# Selected configuration interaction with a rigorous bound on everything left out: 5 electrons in 4 orbitals of HC≡C···F···CH₂OH with F 1.43 Å from C2 and 2.53 Å from C5

The reacting complex HC≡C···F···CH₂OH, with F 1.43 Å from C2 and 2.53 Å from C5, in a straight line. We keep 5 electrons in 4 localized ROHF/6-31G orbitals of the doublet, and freeze the other 34. Filled in the mean field: 1 = σ(F–C2), 2 = p(F). Half filled: 3 = sp(C5). Empty: 4 = σ*(F–C2). The exchange integrals (pq|pq) listed below are rounded up, to keep the repulsion positive.

H = Σ h_pq E_pq + ½ Σ (pq|rs) (E_pq E_rs − δ_qr E_ps), where E_pq = a†_p↑ a_q↑ + a†_p↓ a_q↓. It is defined by these rounded integrals, in units of 10 millihartree, with h_pq = h_qp and (pq|rs) = (qp|rs) = (rs|pq). Any others are zero.
h11 = −345, h22 = −317, h33 = −126, h44 = −228, h13 = −1, h14 = −56, h34 = 7
(11|11) = 82, (11|22) = 70, (11|33) = 20, (11|44) = 72, (22|22) = 89, (22|33) = 23, (22|44) = 61, (33|33) = 58, (33|44) = 20, (44|44) = 69
(12|12) = 6, (13|13) = 1, (14|14) = 21, (24|24) = 3, (34|34) = 1
(11|13) = 2, (11|14) = 12, (11|34) = −3, (22|13) = 1, (22|14) = 22, (22|34) = −1, (33|13) = −2, (33|14) = 3, (33|34) = 4, (44|13) = 2, (44|14) = 5, (44|34) = −3
(12|24) = 3, (13|14) = −1, (14|34) = 1

Proved bounds are rounded outwards, and the gaps between them come from the printed numbers. Means, estimates and other approximate numbers below are rounded one at a time, so a list of them can miss its exact total in the last digit, and one that shows as zero may just be small.

Let E be the lowest energy of 5 electrons with total spin 1/2. Diagonalizing H among a few configurations gives an upper bound, and second-order perturbation theory estimates what the others add. The aim is to turn that estimate into a lower bound, without using any matrix element between two of the others. Write n1 = E_11, T12 = E_12 + E_21 and so on.

## A cheap bound that depends only on the occupations

Let δn = n − (2, 2, 1, 0), and let X_pq be δn_p for p = q and T_pq for p < q. Let W = ½ Σ (pq|rs) X_pq X_rs, summed over p ≤ q and r ≤ s. Then H − W is a one-electron operator, which is h plus the mean field's Hartree potential, less its Hartree energy and the self-interaction ½ Σ (pr|rq) E_pq:
H − W = −951 − 76 δn1 − 25 δn2 − 12 δn3 + 11 δn4 + 2.5 T13 + 5 T14 + 3 T34
Completing the square on each T in W leaves a screened repulsion between the δn alone. Rounded, with its diagonal lowered until an exact Cholesky factorization shows that W − W′ is a sum of squares, it is
W′ = 26.5 δn1² + 28 δn2² + 18.5 δn3² + 25 δn4² + 44 δn1 δn2 + 39 δn1 δn3 + 50 δn1 δn4 + 33 δn2 δn3 + 43 δn2 δn4 + 38 δn3 δn4
Squaring a_p ± a_q and its adjoint shows that ±T_pq is at most n_p + n_q, at most 4 − n_p − n_q, and so at most 2. Bound each T in H − W by the first of these if the mean field puts fewer than two electrons in p and q, by the second if it puts more, and otherwise by 2. Then H ≥ M, where
M = −966.5 − 73.5 δn1 − 25 δn2 − 12.5 δn3 + 8 δn4 + W′

From here on, write the occupations in a row, and measure energies from that of the mean-field determinant 2210, which is −926. M is −40.5 there, so it is a poor bound by itself. But it is positive for most occupations, and only three of the 16 ways to occupy the orbitals with this spin have M ≤ 0:
2210: −40.5, 2201: −14.5, 2120: −14.5

## Completing the square on the coupling

Let P project on some chosen occupations, with all their spin couplings, and Q on the rest. Take an energy L below the M of all the rest, and let D = Q (M − L) Q and C = Q H P. Then
H − L = (D + C)† D⁻¹ (D + C) + Q (H − M) Q + [P (H − L) P − C† D⁻¹ C].
The first two terms are nonnegative, so E ≥ L whenever the small matrix in brackets is. That matrix is second-order perturbation theory, with M in its denominators in place of the true energies. In each round below, the matrix in brackets was checked to be positive in exact arithmetic, and the upper bound, which is the lowest eigenvalue of PHP rounded up, was checked too. We stop if the two bounds differ by less than 1 millihartree plus 12% of the upper bound's size. Start with P as the occupations just listed.

## Round 1

P has three states. The upper bound is 0.00, and the highest L that works is −3.53. The lowest eigenvector x of the matrix in brackets has its main weights of about 1.00 on 2210.
For the main occupations outside P, the table shows the length v of the part of Hx that has them, the mean energy H̄ of that part, and how much it lowers the energy of x in perturbation theory and in the bound. The table has up to ten of them, those for which its last column is largest.

| occupations | v | H̄ | M | v²/(H̄ − L) | v²/(M − L) |
| --- | --- | --- | --- | --- | --- |
| 2012 | 3.00 | 129.0 | 65.5 | 0.07 | 0.13 |
| 1220 | 1.00 | 107.0 | 26.5 | 0.01 | 0.03 |
| 1211 | 0.02 | 77.3 | 42.5 | 0.00 | 0.00 |
| 1202 | 1.01 | 144.0 | 69.5 | 0.01 | 0.01 |
| 0221 | 1.00 | 209.0 | 111.5 | 0.00 | 0.01 |
| 0212 | 21.00 | 191.0 | 128.5 | 2.27 | 3.34 |

Summed over everything outside P, with unrounded values, the energy of x is lowered by about 2.36 in perturbation theory and by 3.53 in the bound.
In the table, the difference is largest for 0212, so move that into P.

## Round 2

P has four states. The upper bound is −2.28, and the highest L that works is −2.47. The lowest eigenvector x of the matrix in brackets has its main weights of about 0.99 on 2210.

Summed over everything outside P, with unrounded values, the energy of x is lowered by about 0.09 in perturbation theory and by 0.18 in the bound.
The two bounds are now close, so stop here.

## Result

So −928.47 ≤ E ≤ −928.28 is proved for this Hamiltonian. The window is 0.19 wide (about 1.9 millihartree), against the 2.28 by which the upper bound lies below the mean-field determinant. Diagonalizing in floating point gives E ≈ −928.37, which isn't part of the proof.

# The same method for 5 electrons in 4 orbitals of HC≡C···F···CH₂OH with F 1.56 Å from C2 and 2.02 Å from C5

The reacting complex HC≡C···F···CH₂OH, with F 1.56 Å from C2 and 2.02 Å from C5, in a straight line. We keep 5 electrons in 4 localized ROHF/6-31G orbitals of the doublet, and freeze the other 34. Filled in the mean field: 1 = σ(F–C2), 2 = p(F). Half filled: 3 = sp(C5). Empty: 4 = σ*(F–C2). The exchange integrals (pq|pq) listed below are rounded up, to keep the repulsion positive.

H = Σ h_pq E_pq + ½ Σ (pq|rs) (E_pq E_rs − δ_qr E_ps), where E_pq = a†_p↑ a_q↑ + a†_p↓ a_q↓. It is defined by these rounded integrals, in units of 10 millihartree, with h_pq = h_qp and (pq|rs) = (qp|rs) = (rs|pq). Any others are zero.
h11 = −321, h22 = −318, h33 = −148, h44 = −228, h13 = 3, h14 = −60, h34 = 17
(11|11) = 74, (11|22) = 67, (11|33) = 27, (11|44) = 67, (22|22) = 90, (22|33) = 30, (22|44) = 60, (33|33) = 55, (33|44) = 27, (44|44) = 65
(12|12) = 5, (13|13) = 2, (14|14) = 21, (23|23) = 1, (24|24) = 3, (34|34) = 5
(11|13) = 3, (11|14) = 12, (11|34) = −7, (22|13) = −1, (22|14) = 23, (22|34) = −3, (33|13) = −5, (33|14) = 4, (33|34) = 8, (44|13) = 3, (44|14) = 6, (44|34) = −7
(12|23) = −1, (12|24) = 3, (13|14) = −3, (13|34) = −2, (14|34) = 2

Let E be the lowest energy of 5 electrons with total spin 1/2.

## A cheap bound that depends only on the occupations

Let δn = n − (2, 2, 1, 0), and let X_pq be δn_p for p = q and T_pq for p < q. Let W = ½ Σ (pq|rs) X_pq X_rs, summed over p ≤ q and r ≤ s. Then H − W is a one-electron operator, which is h plus the mean field's Hartree potential, less its Hartree energy and the self-interaction ½ Σ (pr|rq) E_pq:
H − W = −921 − 63 δn1 − 23.5 δn2 − 10.5 δn3 + 6 δn4 + 2.5 T13 + 4.5 T14 + 6 T34
Completing the square on each T in W leaves a screened repulsion between the δn alone. Rounded, with its diagonal lowered until an exact Cholesky factorization shows that W − W′ is a sum of squares, it is
W′ = 24.5 δn1² + 29 δn2² + 19 δn3² + 24.5 δn4² + 44 δn1 δn2 + 41 δn1 δn3 + 49 δn1 δn4 + 35 δn2 δn3 + 45 δn2 δn4 + 40 δn3 δn4
Squaring a_p ± a_q and its adjoint shows that ±T_pq is at most n_p + n_q, at most 4 − n_p − n_q, and so at most 2. Bound each T in H − W by the first of these if the mean field puts fewer than two electrons in p and q, by the second if it puts more, and otherwise by 2. Then H ≥ M, where
M = −938.5 − 60.5 δn1 − 23.5 δn2 − 14 δn3 + W′

From here on, write the occupations in a row, and measure energies from that of the mean-field determinant 2210, which is −893. M is −45.5 there, so it is a poor bound by itself. But it is positive for most occupations, and only four of the 16 ways to occupy the orbitals with this spin have M ≤ 0:
2210: −45.5, 2201: −28, 2120: −23, 2111: −13.5

## Completing the square on the coupling

In each round below, the matrix in brackets was checked to be positive in exact arithmetic, and the upper bound, which is the lowest eigenvalue of PHP rounded up, was checked too. Start with P as the occupations just listed.

## Round 1

P has five states. The upper bound is 0.00, and the highest L that works is −6.14. The lowest eigenvector x of the matrix in brackets has its main weights of about 1.00 on 2210.

| occupations | v | H̄ | M | v²/(H̄ − L) | v²/(M − L) |
| --- | --- | --- | --- | --- | --- |
| 2021 | 0.01 | 122.0 | 27 | 0.00 | 0.00 |
| 2012 | 3.00 | 113.0 | 35.5 | 0.08 | 0.22 |
| 1220 | 0.01 | 84.0 | 3.5 | 0.00 | 0.00 |
| 1211 | 2.51 | 58.5 | 15 | 0.10 | 0.30 |
| 1202 | 1.99 | 111.0 | 33.5 | 0.03 | 0.10 |
| 0221 | 2.99 | 162.0 | 63 | 0.05 | 0.13 |
| 0212 | 20.98 | 150.0 | 75.5 | 2.82 | 5.39 |

Summed over everything outside P, with unrounded values, the energy of x is lowered by about 3.08 in perturbation theory and by 6.14 in the bound.
In the table, the difference is largest for 0212, so move that into P.

## Round 2

P has six states. The upper bound is −2.88, and the highest L that works is −4.07. The lowest eigenvector x of the matrix in brackets has its main weights of about 0.98 on 2210 and 0.02 on 0212.

| occupations | v | H̄ | M | v²/(H̄ − L) | v²/(M − L) |
| --- | --- | --- | --- | --- | --- |
| 2021 | 0.02 | 122.0 | 27 | 0.00 | 0.00 |
| 2012 | 2.23 | 113.0 | 35.5 | 0.04 | 0.13 |
| 1220 | 0.25 | 84.0 | 3.5 | 0.00 | 0.01 |
| 1211 | 3.29 | 62.2 | 15 | 0.16 | 0.57 |
| 1202 | 2.84 | 111.0 | 33.5 | 0.07 | 0.21 |
| 1022 | 0.15 | 203.0 | 84.5 | 0.00 | 0.00 |
| 0221 | 4.69 | 162.0 | 63 | 0.13 | 0.33 |

Summed over everything outside P, with unrounded values, the energy of x is lowered by about 0.41 in perturbation theory and by 1.24 in the bound.
In the table, the difference is largest for 2012, 1211, 1202 and 0221, so move those into P.

## Round 3

P has eleven states. The upper bound is −3.26, and the highest L that works is −3.63. The lowest eigenvector x of the matrix in brackets has its main weights of about 0.38 on 2210, 0.07 on 2201 and 0.53 on 1211.

Summed over everything outside P, with unrounded values, the energy of x is lowered by about 2.75 in perturbation theory and by 33.68 in the bound.
The two bounds are now close, so stop here.

## Result

So −896.63 ≤ E ≤ −896.26 is proved for this Hamiltonian. The window is 0.37 wide (about 3.7 millihartree), against the 3.26 by which the upper bound lies below the mean-field determinant. Diagonalizing in floating point gives E ≈ −896.26, which isn't part of the proof.

# The same method for 6 electrons in 6 orbitals of indole

Indole (C₈H₇N, SMILES c1ccc2[nH]ccc2c1, with its heavy atoms numbered from the left). Bond lengths in Å: C1–C2 1.40; C2–C3 1.38; C3–C4 1.39; C3–H12 1.08. We keep 6 electrons in 6 localized RHF/6-31G orbitals, and freeze the other 56. Filled in the mean field: 1 = σ(C1–C2), 2 = σ(C3–H12), 3 = π(C2–C3–C4). Empty: 4 = π*(C1–C2–C3), 5 = σ*(C3–H12), 6 = σ*(C1–C2). The exchange integrals (pq|pq) listed below are rounded up, to keep the repulsion positive.

H = Σ h_pq E_pq + ½ Σ (pq|rs) (E_pq E_rs − δ_qr E_ps), where E_pq = a†_p↑ a_q↑ + a†_p↓ a_q↓. It is defined by these rounded integrals, in units of 5 millihartree, with h_pq = h_qp and (pq|rs) = (qp|rs) = (rs|pq). Any others are zero.
h11 = −521, h22 = −507, h33 = −427, h44 = −367, h55 = −327, h66 = −287, h12 = 9, h16 = 30, h25 = −43, h26 = 1, h34 = −9, h56 = −7
(11|11) = 147, (11|22) = 44, (11|33) = 63, (11|44) = 87, (11|55) = 45, (11|66) = 134, (22|22) = 138, (22|33) = 74, (22|44) = 64, (22|55) = 130, (22|66) = 45, (33|33) = 80, (33|44) = 74, (33|55) = 74, (33|66) = 63, (44|44) = 86, (44|55) = 64, (44|66) = 88, (55|55) = 131, (55|66) = 46, (66|66) = 133
(12|12) = 1, (13|13) = 2, (14|14) = 4, (15|15) = 1, (16|16) = 31, (23|23) = 4, (24|24) = 3, (25|25) = 32, (26|26) = 1, (34|34) = 17, (35|35) = 3, (36|36) = 2, (45|45) = 3, (46|46) = 6, (56|56) = 1
(11|12) = −1, (11|15) = 5, (11|25) = 7, (11|26) = 3, (11|34) = −16, (22|12) = 1, (22|15) = −3, (22|16) = −6, (22|25) = 1, (22|26) = −5, (22|34) = 18, (22|56) = −2, (33|12) = −1, (33|16) = −9, (33|25) = 15, (33|26) = −1, (33|34) = 7, (33|56) = −1, (44|12) = −1, (44|15) = 1, (44|16) = −11, (44|25) = 13, (44|26) = 1, (44|34) = −6, (44|56) = −1, (55|12) = 1, (55|15) = −3, (55|16) = −6, (55|25) = −1, (55|26) = −5, (55|34) = 18, (55|56) = −2, (66|12) = −1, (66|15) = 5, (66|25) = 7, (66|26) = 3, (66|34) = −16
(12|16) = 1, (12|25) = −1, (13|14) = −2, (13|36) = −1, (13|46) = 3, (14|36) = 2, (14|46) = −3, (15|25) = 1, (15|34) = −1, (16|25) = −1, (16|34) = 6, (16|56) = 2, (23|24) = 3, (23|35) = 3, (23|45) = 3, (24|35) = 2, (24|45) = 2, (25|34) = 6, (25|56) = −2, (26|34) = −2, (35|45) = 2, (36|46) = −2

Let E be the lowest energy of 6 electrons with total spin 0.

## A cheap bound that depends only on the occupations

Let δn = n − (2, 2, 2, 0, 0, 0), and let X_pq be δn_p for p = q and T_pq for p < q. Let W = ½ Σ (pq|rs) X_pq X_rs, summed over p ≤ q and r ≤ s. Then H − W is a one-electron operator, which is h plus the mean field's Hartree potential, less its Hartree energy and the self-interaction ½ Σ (pr|rq) E_pq:
H − W = −1929 − 106 δn1 − 84.5 δn2 − 47 δn3 + 23.5 δn4 + 85.5 δn5 + 110 δn6 + 6.5 T12 + 2.5 T15 + 2 T16 + 0.5 T25 − 3.5 T26 + 8 T34 − 12 T56
Completing the square on each T in W leaves a screened repulsion between the δn alone. Rounded, with its diagonal lowered until an exact Cholesky factorization shows that W − W′ is a sum of squares, it is
W′ = 53.5 δn1² + 46.5 δn2² + 33 δn3² + 36 δn4² + 43 δn5² + 46.5 δn6² + 78 δn1 δn2 + 67 δn1 δn3 + 76 δn1 δn4 + 80 δn1 δn5 + 96 δn1 δn6 + 65 δn2 δn3 + 72 δn2 δn4 + 87 δn2 δn5 + 79 δn2 δn6 + 67 δn3 δn4 + 65 δn3 δn5 + 67 δn3 δn6 + 73 δn4 δn5 + 77 δn4 δn6 + 81 δn5 δn6
Squaring a_p ± a_q and its adjoint shows that ±T_pq is at most n_p + n_q, at most 4 − n_p − n_q, and so at most 2. Bound each T in H − W by the first of these if the mean field puts fewer than two electrons in p and q, by the second if it puts more, and otherwise by 2. Then H ≥ M, where
M = −1962 − 99.5 δn1 − 78 δn2 − 47 δn3 + 23.5 δn4 + 73.5 δn5 + 98 δn6 + W′

From here on, write the occupations in a row, and measure energies from that of the mean-field determinant 222000, which is −1835. M is −127 there, so it is a poor bound by itself. But it is positive for most occupations, and only three of the 141 ways to occupy the orbitals with this spin have M ≤ 0:
222000: −127, 221100: −54.5, 212100: −15

## Completing the square on the coupling

In each round below, the matrix in brackets was checked to be positive in exact arithmetic, and the upper bound, which is the lowest eigenvalue of PHP rounded up, was checked too. Start with P as the occupations just listed.

## Round 1

P has three states. The upper bound is −0.02, and the highest L that works is −18.29. The lowest eigenvector x of the matrix in brackets has its main weights of about 0.99 on 222000.

| occupations | v | H̄ | M | v²/(H̄ − L) | v²/(M − L) |
| --- | --- | --- | --- | --- | --- |
| 220200 | 18.49 | 180.0 | 22 | 1.72 | 8.49 |
| 220020 | 2.73 | 349.0 | 158 | 0.02 | 0.04 |
| 212010 | 2.24 | 207.0 | 27 | 0.02 | 0.11 |
| 211110 | 10.88 | 295.9 | 100.5 | 0.38 | 1.00 |
| 211101 | 4.11 | 388.5 | 138.5 | 0.04 | 0.11 |
| 202200 | 3.38 | 368.0 | 118 | 0.03 | 0.08 |
| 202020 | 31.86 | 359.0 | 186 | 2.69 | 4.97 |
| 121101 | 10.61 | 343.3 | 148 | 0.31 | 0.68 |
| 022200 | 3.72 | 337.0 | 173 | 0.04 | 0.07 |
| 022002 | 30.87 | 458.0 | 284 | 2.00 | 3.15 |

Summed over everything outside P, with unrounded values, the energy of x is lowered by about 7.34 in perturbation theory and by 18.86 in the bound.
In the table, the difference is largest for 220200 and 202020, so move those into P.

## Round 2

P has five states. The upper bound is −4.47, and the highest L that works is −9.64. The lowest eigenvector x of the matrix in brackets has its main weights of about 0.98 on 222000.

| occupations | v | H̄ | M | v²/(H̄ − L) | v²/(M − L) |
| --- | --- | --- | --- | --- | --- |
| 220020 | 2.27 | 349.0 | 158 | 0.01 | 0.03 |
| 212010 | 1.35 | 207.0 | 27 | 0.01 | 0.05 |
| 211110 | 9.54 | 287.3 | 100.5 | 0.31 | 0.83 |
| 211101 | 3.66 | 388.5 | 138.5 | 0.03 | 0.09 |
| 202200 | 2.51 | 368.0 | 118 | 0.02 | 0.05 |
| 200220 | 4.30 | 537.0 | 339 | 0.03 | 0.05 |
| 121110 | 1.86 | 320.0 | 134 | 0.01 | 0.02 |
| 121101 | 9.95 | 340.1 | 148 | 0.28 | 0.63 |
| 022200 | 3.69 | 337.0 | 173 | 0.04 | 0.07 |
| 022002 | 30.74 | 458.0 | 284 | 2.02 | 3.22 |

Summed over everything outside P, with unrounded values, the energy of x is lowered by about 2.83 in perturbation theory and by 5.18 in the bound.
In the table, the difference is largest for 211110, 121101 and 022002, so move those into P.

## Round 3

P has ten states. The upper bound is −7.08, and the highest L that works is −7.65. The lowest eigenvector x of the matrix in brackets has its main weights of about 0.98 on 222000.

Summed over everything outside P, with unrounded values, the energy of x is lowered by about 0.27 in perturbation theory and by 0.57 in the bound.
The two bounds are now close, so stop here.

## Result

So −1842.65 ≤ E ≤ −1842.08 is proved for this Hamiltonian. The window is 0.57 wide (about 2.8 millihartree), against the 7.08 by which the upper bound lies below the mean-field determinant. Diagonalizing in floating point gives E ≈ −1842.36, which isn't part of the proof.

# The same method for two C–C σ bonds and one unpaired electron of the cyclopropyl radical

The cyclopropyl radical (C₃H₅, SMILES C1C[CH]1, with its heavy atoms numbered from the left). Bond lengths in Å: C2–C3, C1–C3 1.46. We keep 5 electrons in 5 localized ROHF/def2-SVP orbitals of the doublet, and freeze the other 18. Filled in the mean field: 1 = σ(C1–C3), 2 = σ(C2–C3). Half filled: 3 = sp(C3). Empty: 4 = σ*(C1–C3), 5 = σ*(C2–C3). The exchange integrals (pq|pq) listed below are rounded up, to keep the repulsion positive.

H = Σ h_pq E_pq + ½ Σ (pq|rs) (E_pq E_rs − δ_qr E_ps), where E_pq = a†_p↑ a_q↑ + a†_p↓ a_q↓. It is defined by these rounded integrals, in units of 5 millihartree, with h_pq = h_qp and (pq|rs) = (qp|rs) = (rs|pq). Any others are zero.
h11 = −524, h22 = −524, h33 = −422, h44 = −344, h55 = −344, h12 = −50, h13 = −5, h14 = 44, h15 = 14, h23 = −5, h24 = 14, h25 = 44, h34 = −1, h35 = −1, h45 = −1
(11|11) = 135, (11|22) = 83, (11|33) = 89, (11|44) = 124, (11|55) = 86, (22|22) = 135, (22|33) = 89, (22|44) = 86, (22|55) = 124, (33|33) = 111, (33|44) = 90, (33|55) = 90, (44|44) = 124, (44|55) = 89, (55|55) = 124
(12|12) = 4, (13|13) = 7, (14|14) = 29, (15|15) = 4, (23|23) = 7, (24|24) = 4, (25|25) = 29, (34|34) = 6, (35|35) = 6, (45|45) = 5
(11|12) = 5, (11|13) = −1, (11|14) = −1, (11|15) = −7, (11|23) = −1, (11|24) = −3, (11|25) = −14, (11|34) = −5, (11|35) = 4, (11|45) = 4, (22|12) = 5, (22|13) = −1, (22|14) = −14, (22|15) = −3, (22|23) = −1, (22|24) = −7, (22|25) = −1, (22|34) = 4, (22|35) = −5, (22|45) = 4, (33|12) = 1, (33|13) = 6, (33|14) = −19, (33|15) = −1, (33|23) = 6, (33|24) = −1, (33|25) = −19, (33|45) = 2, (44|12) = 4, (44|13) = −2, (44|14) = −1, (44|15) = −5, (44|24) = −3, (44|25) = −16, (44|34) = −3, (44|35) = 3, (44|45) = 4, (55|12) = 4, (55|14) = −16, (55|15) = −3, (55|23) = −2, (55|24) = −5, (55|25) = −1, (55|34) = 3, (55|35) = −3, (55|45) = 4
(12|14) = 1, (12|15) = −3, (12|24) = −3, (12|25) = 1, (12|45) = 3, (13|14) = −4, (13|15) = 1, (13|23) = 2, (13|25) = −1, (13|34) = −4, (13|35) = −1, (13|45) = −1, (14|15) = −1, (14|23) = −1, (14|25) = 10, (14|34) = −3, (14|35) = −1, (14|45) = −2, (15|24) = 2, (15|45) = −3, (23|24) = 1, (23|25) = −4, (23|34) = −1, (23|35) = −4, (23|45) = −1, (24|25) = −1, (24|45) = −3, (25|34) = −1, (25|35) = −3, (25|45) = −2, (34|35) = 1

Let E be the lowest energy of 5 electrons with total spin 1/2.

## A cheap bound that depends only on the occupations

Let δn = n − (2, 2, 1, 0, 0), and let X_pq be δn_p for p = q and T_pq for p < q. Let W = ½ Σ (pq|rs) X_pq X_rs, summed over p ≤ q and r ≤ s. Then H − W is a one-electron operator, which is h plus the mean field's Hartree potential, less its Hartree energy and the self-interaction ½ Σ (pr|rq) E_pq:
H − W = −1661 − 88.5 δn1 − 88.5 δn2 − 23.5 δn3 + 82 δn4 + 82 δn5 − 35 T12 − 4 T13 + T14 − T15 − 4 T23 − T24 + T25 + 13.5 T45
Completing the square on each T in W leaves a screened repulsion between the δn alone. Rounded, with its diagonal lowered until an exact Cholesky factorization shows that W − W′ is a sum of squares, it is
W′ = 41.5 δn1² + 41.5 δn2² + 43 δn3² + 44 δn4² + 44 δn5² + 62 δn1 δn2 + 80 δn1 δn3 + 84 δn1 δn4 + 68 δn1 δn5 + 80 δn2 δn3 + 68 δn2 δn4 + 84 δn2 δn5 + 81 δn3 δn4 + 81 δn3 δn5 + 74 δn4 δn5
Squaring a_p ± a_q and its adjoint shows that ±T_pq is at most n_p + n_q, at most 4 − n_p − n_q, and so at most 2. Bound each T in H − W by the first of these if the mean field puts fewer than two electrons in p and q, by the second if it puts more, and otherwise by 2. Then H ≥ M, where
M = −1677 − 49.5 δn1 − 49.5 δn2 − 15.5 δn3 + 68.5 δn4 + 68.5 δn5 + W′

From here on, write the occupations in a row, and measure energies from that of the mean-field determinant 22100, which is −1582. M is −95 there, so it is a poor bound by itself. But it is positive for most occupations, and only five of the 51 ways to occupy the orbitals with this spin have M ≤ 0:
22100: −95, 22010: −5, 22001: −5, 21200: −56.5, 12200: −56.5

## Completing the square on the coupling

In each round below, the matrix in brackets was checked to be positive in exact arithmetic, and the upper bound, which is the lowest eigenvalue of PHP rounded up, was checked too. Start with P as the occupations just listed.

## Round 1

P has five states. The upper bound is −0.06, and the highest L that works is −14.86. The lowest eigenvector x of the matrix in brackets has its main weights of about 1.00 on 22100.

| occupations | v | H̄ | M | v²/(H̄ − L) | v²/(M − L) |
| --- | --- | --- | --- | --- | --- |
| 21101 | 5.27 | 164.2 | 24.5 | 0.16 | 0.71 |
| 21002 | 2.63 | 298.0 | 117.5 | 0.02 | 0.05 |
| 20201 | 4.33 | 276.0 | 63 | 0.06 | 0.24 |
| 20120 | 3.98 | 466.0 | 211 | 0.03 | 0.07 |
| 20102 | 29.03 | 364.0 | 147 | 2.22 | 5.21 |
| 12110 | 5.27 | 164.2 | 24.5 | 0.16 | 0.71 |
| 11111 | 18.33 | 407.3 | 144 | 0.80 | 2.12 |
| 02210 | 4.33 | 276.0 | 63 | 0.06 | 0.24 |
| 02120 | 29.03 | 364.0 | 147 | 2.22 | 5.21 |
| 02102 | 3.98 | 466.0 | 211 | 0.03 | 0.07 |

Summed over everything outside P, with unrounded values, the energy of x is lowered by about 5.86 in perturbation theory and by 14.89 in the bound.
In the table, the difference is largest for 20102, 11111 and 02120, so move those into P.

## Round 2

P has twelve states. The upper bound is −5.22, and the highest L that works is −8.78. The lowest eigenvector x of the matrix in brackets has its main weights of about 0.98 on 22100.

| occupations | v | H̄ | M | v²/(H̄ − L) | v²/(M − L) |
| --- | --- | --- | --- | --- | --- |
| 21101 | 5.70 | 163.3 | 24.5 | 0.19 | 0.98 |
| 21002 | 3.26 | 298.0 | 117.5 | 0.03 | 0.08 |
| 20201 | 4.57 | 276.0 | 63 | 0.07 | 0.29 |
| 20111 | 5.43 | 385.0 | 165 | 0.07 | 0.17 |
| 12110 | 5.70 | 163.3 | 24.5 | 0.19 | 0.98 |
| 11120 | 5.38 | 367.0 | 158 | 0.08 | 0.17 |
| 11102 | 5.38 | 367.0 | 158 | 0.08 | 0.17 |
| 02210 | 4.57 | 276.0 | 63 | 0.07 | 0.29 |
| 02111 | 5.43 | 385.0 | 165 | 0.07 | 0.17 |
| 00122 | 5.82 | 726.0 | 389 | 0.05 | 0.09 |

Summed over everything outside P, with unrounded values, the energy of x is lowered by about 1.05 in perturbation theory and by 3.79 in the bound.
In the table, the difference is largest for 21101, 20201, 12110 and 02210, so move those into P.

## Round 3

P has 18 states. The upper bound is −5.71, and the highest L that works is −6.83. The lowest eigenvector x of the matrix in brackets has its main weights of about 0.98 on 22100.

| occupations | v | H̄ | M | v²/(H̄ − L) | v²/(M − L) |
| --- | --- | --- | --- | --- | --- |
| 21002 | 3.60 | 298.0 | 117.5 | 0.04 | 0.10 |
| 20120 | 3.46 | 466.0 | 211 | 0.03 | 0.05 |
| 20111 | 5.30 | 385.0 | 165 | 0.07 | 0.16 |
| 12101 | 0.99 | 197.4 | 40.5 | 0.00 | 0.02 |
| 12020 | 3.60 | 298.0 | 117.5 | 0.04 | 0.10 |
| 11120 | 5.18 | 367.0 | 158 | 0.07 | 0.16 |
| 11102 | 5.18 | 367.0 | 158 | 0.07 | 0.16 |
| 02111 | 5.30 | 385.0 | 165 | 0.07 | 0.16 |
| 02102 | 3.46 | 466.0 | 211 | 0.03 | 0.05 |
| 00122 | 5.70 | 726.0 | 389 | 0.04 | 0.08 |

Summed over everything outside P, with unrounded values, the energy of x is lowered by about 0.53 in perturbation theory and by 1.24 in the bound.
In the table, the difference is largest for 21002, 20120, 20111, 12020, 11120, 11102, 02111, 02102 and 00122, so move those into P.

## Round 4

P has 31 states. The upper bound is −6.13, and the highest L that works is −6.31. The lowest eigenvector x of the matrix in brackets has its main weights of about 0.98 on 22100.

Summed over everything outside P, with unrounded values, the energy of x is lowered by about 0.06 in perturbation theory and by 0.20 in the bound.
The two bounds are now close, so stop here.

## Result

So −1588.31 ≤ E ≤ −1588.13 is proved for this Hamiltonian. The window is 0.18 wide (about 0.90 millihartree), against the 6.13 by which the upper bound lies below the mean-field determinant. Diagonalizing in floating point gives E ≈ −1588.19, which isn't part of the proof.